Sums of squares for the gap of a 6-state chain with a matrix-product ground state

On an infinite chain with the states |0⟩, |1⟩, |2⟩, |3⟩, |4⟩, |5⟩, Ω has amplitudes ⋯A(s₁)A(s₂)⋯, where
A(0) = [[0,1,0], [0,0,−2], [0,0,0]]
A(1) = [[0,0,0], [0,0,0], [0,2,0]]
A(2) = [[0,0,3], [0,0,0], [0,0,0]]
A(3) = [[1,0,0], [0,2,0], [0,0,2]]
A(4) = [[0,0,0], [0,0,0], [2,0,0]]
A(5) = [[1,0,0], [0,−2,0], [0,0,0]]
In H = Σhᵢ, each h projects 2 adjacent sites on the kernel of their density matrix in Ω. Bound the bulk gap Δ.

All bounds are rounded outwards (lower ones down, upper ones up). The percentage width comes from the printed bounds, as does the percentage after “at least”, which is rounded down.

The entries of A(s₁)A(s₂) give the 2-site states that occur in Ω:
(1,1): 6|24⟩ + |33⟩ + |35⟩ + |53⟩ + |55⟩
(1,2): 2|03⟩ − 2|05⟩ + 6|21⟩ + |30⟩ + |50⟩
(1,3): −2|00⟩ + 6|23⟩ + 3|32⟩ + 3|52⟩
(2,1): −4|04⟩
(2,2): −4|01⟩ + 4|33⟩ − 4|35⟩ − 4|53⟩ + 4|55⟩
(2,3): −4|03⟩ − 4|30⟩ + 4|50⟩
(3,1): 4|34⟩ + 2|43⟩ + 2|45⟩
(3,2): 4|13⟩ − 4|15⟩ + 4|31⟩ + 2|40⟩
(3,3): −4|10⟩ + 4|33⟩ + 6|42⟩
They span 9 of 36 dimensions. Products of length 2 span all 3×3 matrices and 3 sites have exactly 9 zero-energy states. So on any longer stretch those differ only by their end indices, and Ω is the infinite chain's only one. The range of h, split into the parts P that it does not mix, is the orthogonal complement, spanned by these vectors:
P₁: |02⟩; |11⟩; |12⟩; |14⟩; |20⟩; |22⟩; |25⟩; |41⟩; |44⟩; |51⟩; |54⟩
P₂: |32⟩ − |52⟩; |23⟩ − |32⟩ − |52⟩; 3|00⟩ + |23⟩
P₃: |35⟩ − |53⟩; |10⟩ + |33⟩ − |55⟩; 2|01⟩ − |35⟩ + |55⟩; 2|10⟩ − |33⟩ + 2|42⟩ + |55⟩; |10⟩ − |24⟩ + |33⟩ + 2|35⟩ + |53⟩ + 2|55⟩
P₄: |05⟩ + |30⟩ + |50⟩; 2|05⟩ + |21⟩ − |30⟩ − |50⟩; 2|03⟩ − |05⟩ − |21⟩ − |30⟩ + |50⟩
P₅: |13⟩ + |15⟩; |13⟩ − |31⟩; |13⟩ − 2|40⟩
P₆: |43⟩ − |45⟩; |34⟩ − |43⟩ − |45⟩

The transfer map E(X) = ΣA(s)XA(s)ᵀ is [[2,1,9], [0,8,4], [4,4,4]] on X₁₁,X₂₂,X₃₃, [[0,−2], [0,4]] on X₁₂,X₂₃ (likewise transposed) and 2 on X₁₃ (likewise transposed). From x²(x − 2)²(x − 4)²(x − 12)(x² − 2x − 20) = 0 its top eigenvalue is λ = 12, with left eigenvector L = diag(4, 11, 10) and right R = diag(1, 1, 1). The next in modulus is 5.58, so the correlation length is 1.31.

One site has density matrix [[12,0,0,0,0,0], [0,10,0,0,0,0], [0,0,9,0,0,0], [0,0,0,22,0,−10], [0,0,0,0,10,0], [0,0,0,−10,0,12]]/75. A single mode Σₓe^(ikx)(Oₓ − ⟨O⟩)Ω is orthogonal to Ω, so Δ is at most its energy f/S, where f and S are the Fourier sums over all x of ⟨O₀†HOₓ⟩ and of the connected Cₓ = ⟨O₀†Oₓ⟩. Cₓ and S come from unrounded values. The 9 best distinct bounds from the |s⟩⟨t|, with k the best multiple of π/2 or π/3 for each O:
O | ⟨O⟩ | C₀, C₁, C₂ | f | k | S | Δ ≤
|0⟩⟨3| | 0 | 22/75, 23/450, 23/1350 | 0.3863 + 0.01369 cos k | 0 | 67/150 | 0.896
|0⟩⟨5| | 0 | 4/25, −1/450, 0 | 0.2083 − 0.05953 cos k | 0 | 7/45 | 0.957
|1⟩⟨3| | 0 | 22/75, 2/45, 2/135 | 0.428 + (44/6825) cos k | 0 | 32/75 | 1.02
|2⟩⟨2| | 3/25 | 66/625, −9/625, 39/2500 | 0.0846 − (18/725) cos k | 0 | 0.116 | 0.516
|3⟩⟨0| | 0 | 4/25, 23/450, 23/1350 | 0.1876 + 0.04813 cos k | 0 | 47/150 | 0.753
|3⟩⟨1| | 0 | 2/15, 2/45, 2/135 | 0.1525 + (104/2415) cos k | 0 | 4/15 | 0.734
|3⟩⟨5| | −2/15 | 32/225, 29/900, 79/5400 | 0.197 + 0.0138 cos k | 0 | 0.262 | 0.805
|4⟩⟨4| | 2/15 | 26/225, −4/225, 7/450 | 0.08776 − (4/135) cos k | 0 | 662/5625 | 0.494
|5⟩⟨5| | 4/25 | 84/625, 61/2500, 0.00755 | 0.200 + 0.0173 cos k | 0 | 0.215 | 1.02
Optimizing a plane wave of one tensor B that replaces the A's on 1, 2 sites (45, 270 parameters, 0.2 s) gives Δ ≤ 0.210, 0.198 at k = 0.

Lower bounds. Let εₘ be the least nonzero level of m consecutive terms with open ends. Terms more than 1 apart commute, so their products are ≥ 0, and ‖h‖ ≤ 1. Squaring the block and adding its translates, as Knabe did, then gives Δ ≥ (mεₘ − 1)/(m − 1), which no length below makes positive. Gosset and Mozgunov's weights j(m + 1 − j) on the terms give (25/18)(ε₃ − 3/10) at m = 3. More flexibly, a semidefinite program makes Σᵢⱼhᵢhⱼ/(m − |i − j|) − γΣhᵢ/m + Y⊗1 − 1⊗Y ≥ 0 on the block, where Y acts on the excited states of m − 1 terms, within each class of strings that they connect. Over all translates Y cancels and only distant products are missing, so H² ≥ γH and Δ ≥ γ.
m | largest matrix | εₘ ≥ | Gosset–Mozgunov | unknowns in Y | γ | seconds
2 | 36 | 0.3249 | none | 47 | fails (≈ −0.069) | 0.1
3 | 188 | 0.3153 | 0.0212 | 2105 | 0.174 | 9

What mattered at m = 3. Each version of that inequality is limited by a worst block state (uncertified), whose products at distance 0, 1, … add up to about the best γ, in units of its energy. With Y = 0 it has 16, 51, 33% of its energy on successive terms, whereas Y forces equal shares.
version | % of its energy in the leading parts of h | products by distance | γ
Y = 0 | P₃: 65, P₄: 20, P₅: 9, P₂: 3, the rest: 3 | 1.000, −1.032, 0.030 | none
no products beyond distance 1 | P₃: 52, P₅: 21, P₄: 18, P₂: 5, the rest: 4 | 1.000, −1.020 | none
full | P₃: 53, P₅: 22, P₄: 18, P₂: 4, the rest: 3 | 1.000, −0.864, 0.039 | 0.174
The best trial state puts <1, 5, 53, 18, 22, 2% of its energy in P₁, P₂, P₃, P₄, P₅, P₆.

So 0.174 ≤ Δ ≤ 0.198, a width of 12% of the upper bound. The level ε₃ exceeds Δ by at least 59%. A ring of 5 sites has gap 0.202 (uncertified), but these bounds are for the infinite chain.